Counting the bound states of a Woods–Saxon well

In the continuum in three dimensions, H = −21∇² + V(r), in MeV and fm, with V(r) = −50/(1 + e^((r − 7)/0.5)). For E = 0, −20 and −34, limit the number N(ℓ) of levels below E with angular momentum ℓ, and the total Σ(2ℓ + 1)N(ℓ).

Limits and their constants are rounded outwards to the digits shown (lower ones down, upper ones up), before being turned into whole counts. The tables' limits and the percentages come from the printed numbers.

In t = ln r, N(ℓ) counts the levels of −d²/dt² − q below −λ², where λ = ℓ + ½ and q = r²(E − V)/21. At E = 0, q = 50r²/(21(1 + e^(2r − 14))), which peaks at r ≈ 6.2. As q ≤ 76.17 ≤ 9.5², only ℓ ≤ 8 can count (Hardy). Each nodal interval needs its own share of ∫q₊^p dt, where q₊ = max(q, 0) (Bargmann for p = 1, otherwise Glaser–Martin–Grosse–Thirring):
∫q₊ dt ≈ 59.312, times 1/2, gives N ≤ 29.66/λ
∫q₊² dt ≈ 2728.3, times 3/16, gives N ≤ 511.6/λ³
∫q₊⁴ dt ≈ 1.0081×10⁷, times 945/8192, gives N ≤ 1163000/λ⁷
∫√q₊ dt ≈ 11.871, times 2/π, gives N ≤ 7.56, as V is monotonic (Calogero–Cohn)
Solvable wells in t, with y ∝ r^b, give both limits. Morse's c + A(2y − y²) has ⌈(√A − √(λ² − c))/|b| − ½⌉ levels. Pöschl and Teller's c + Ay/(1 + y)² has ⌈(√(A + b²/4) − 2√(λ² − c))/b − ½⌉ levels. A negative count means none. Interval arithmetic proves:
(a) Aimed at ℓ = 6, y = (r/6.2)³ allows q ≥ −4.63 + 78(2y − y²), so N ≥ ⌈2.443 − √(λ² + 4.63)/3⌉.
(b) Aimed at ℓ = 0, y = (r/5.9)² allows q ≥ −0.06 + 43(2y − y²), so N ≥ ⌈2.778 − √(λ² + 0.06)/2⌉.
(c) Aimed at ℓ = 6, y = (r/5.9)⁸ allows q ≤ 30.44 + 200y/(1 + y)², so N ≤ ⌈1.338 − √(λ² − 30.44)/4⌉ for λ² > 30.44.
(d) Aimed at ℓ = 0, y = (r/4.9)³ allows q ≤ 0.23 + 352y/(1 + y)², so N ≤ ⌈5.774 − 2√(λ² − 0.23)/3⌉.
The table has the three integral limits that depend on λ, which are to be rounded down, and the lettered ones, which are to be rounded up. Then come the range that all the limits prove, Calogero and Cohn's included, and the true N from a validated node count.
ℓ | p=1 | p=2 | p=4 | (a) | (b) | (c) | (d) | proved | N
0 | 59.4 | 4100 | 149000000 | 1.70 | 2.49 | none | 5.68 | 3–6 | 4
1 | 19.8 | 152 | 68100 | 1.56 | 2.01 | none | 4.83 | 3–5 | 3
2 | 11.9 | 32.8 | 1910 | 1.34 | 1.52 | none | 4.14 | 2–5 | 3
3 | 8.48 | 11.94 | 181 | 1.07 | 1.02 | none | 3.47 | 2–4 | 2
4 | 6.60 | 5.62 | 31.2 | 0.78 | 0.52 | none | 2.80 | 1–3 | 2
5 | 5.40 | 3.08 | 7.64 | 0.47 | 0.02 | none | 2.13 | 1–3 | 1
6 | 4.57 | 1.87 | 2.38 | 0.16 | −0.48 | 0.48 | 1.46 | 1 | 1
7 | 3.96 | 1.22 | 0.88 | −0.16 | −0.98 | 0.07 | 0.79 | 0 | 0
8 | 3.49 | 0.84 | 0.37 | −0.48 | −1.48 | −0.27 | 0.12 | 0 | 0
The total, 84, is bracketed by 3 + 9 + 10 + 14 + 9 + 11 + 13 = 69 and 6 + 15 + 25 + 28 + 27 + 33 + 13 = 147. For ℓ ≤ 8, Bargmann alone allows 484, and all the integrals 203. Numerically, as λ rises from ½, N drops at λ ≈ 0.654, 2.568, 4.726 and 7.288. These have Σλ ≈ 15.236 and Σλ³ ≈ 509.87, which are 51% and 99.7% of their Lieb–Thirring limits, 29.66 and 511.6.

At E = −20, q = 10r²(5/(1 + e^(2(r − 7))) − 2)/21, which peaks at r ≈ 5.9 and vanishes at 7.20. As q ≤ 41.48 ≤ 6.5², only ℓ ≤ 5 can count. The integrals are about 29.883, 756.59, 835630 and 8.0251, so N ≤ 14.95/λ, 141.9/λ³, 96400/λ⁷ and 5.11.
(a) Aimed at ℓ = 4, y = (r/5.7)³ allows q ≥ −0.44 + 39(2y − y²), so N ≥ ⌈1.581 − √(λ² + 0.44)/3⌉.
(b) Aimed at ℓ = 0, y = (r/5.3)^(5/2) allows q ≥ −0.03 + 30(2y − y²), so N ≥ ⌈1.690 − 2√(λ² + 0.03)/5⌉.
(c) Aimed at ℓ = 4, y = (r/5.5)⁸ allows q ≤ 14.76 + 124y/(1 + y)², so N ≤ ⌈0.980 − √(λ² − 14.76)/4⌉ for λ² > 14.76.
(d) Aimed at ℓ = 0, y = (r/4.9)³ allows q ≤ 0.19 + 180y/(1 + y)², so N ≤ ⌈4.000 − 2√(λ² − 0.19)/3⌉.
ℓ | p=1 | p=2 | p=4 | (a) | (b) | (c) | (d) | proved | N
0 | 29.9 | 1140 | 12400000 | 1.30 | 1.47 | none | 3.84 | 2–4 | 2
1 | 9.97 | 42.1 | 5650 | 1.03 | 1.08 | none | 3.05 | 2–4 | 2
2 | 5.98 | 9.09 | 158 | 0.71 | 0.68 | none | 2.36 | 1–3 | 1
3 | 4.28 | 3.31 | 14.99 | 0.39 | 0.28 | none | 1.69 | 1–2 | 1
4 | 3.33 | 1.56 | 2.58 | 0.06 | −0.12 | 0.40 | 1.02 | 1 | 1
5 | 2.72 | 0.86 | 0.64 | −0.27 | −0.52 | −0.003 | 0.35 | 0 | 0
The total, 29, is bracketed by 2 + 6 + 5 + 7 + 9 = 29 and 4 + 12 + 15 + 14 + 9 = 54.

At E = −34, q = 2r²(25/(1 + e^(2(r − 7))) − 17)/21, which peaks at r ≈ 5.5 and vanishes at 6.62. As q ≤ 19.65 ≤ 4.5², only ℓ ≤ 3 can count. The integrals are about 13.923, 166.6626, 41295 and 5.4528, so N ≤ 6.962/λ, 31.2493/λ³, 4764/λ⁷ and 3.48.
(a) Aimed at ℓ = 2, y = (r/5.1)³ allows q ≥ −0.41 + 17(2y − y²), so N ≥ ⌈0.874 − √(λ² + 0.41)/3⌉.
(b) Aimed at ℓ = 0, y = (r/4.6)^(5/2) allows q ≥ 12(2y − y²), so N ≥ ⌈0.885 − 2λ/5⌉.
(c) Aimed at ℓ = 2, y = (r/5.1)⁶ allows q ≤ 4.27 + 68y/(1 + y)², so N ≤ ⌈0.963 − √(λ² − 4.27)/3⌉ for λ² > 4.27.
(d) Aimed at ℓ = 0, y = (r/4.7)³ allows q ≤ 0.11 + 84y/(1 + y)², so N ≤ ⌈2.596 − 2√(λ² − 0.11)/3⌉.
ℓ | p=1 | p=2 | p=4 | (a) | (b) | (c) | (d) | proved | N
0 | 13.93 | 250 | 610000 | 0.60 | 0.68 | none | 2.35 | 1–3 | 1
1 | 4.65 | 9.26 | 279 | 0.33 | 0.28 | none | 1.63 | 1–2 | 1
2 | 2.79 | 1.99996 | 7.81 | 0.01 | −0.12 | 0.50 | 0.95 | 1 | 1
3 | 1.99 | 0.73 | 0.75 | −0.32 | −0.52 | 0.03 | 0.28 | 0 | 0
The total, 9, is bracketed by 1 + 3 + 5 = 9 and 3 + 6 + 5 = 14.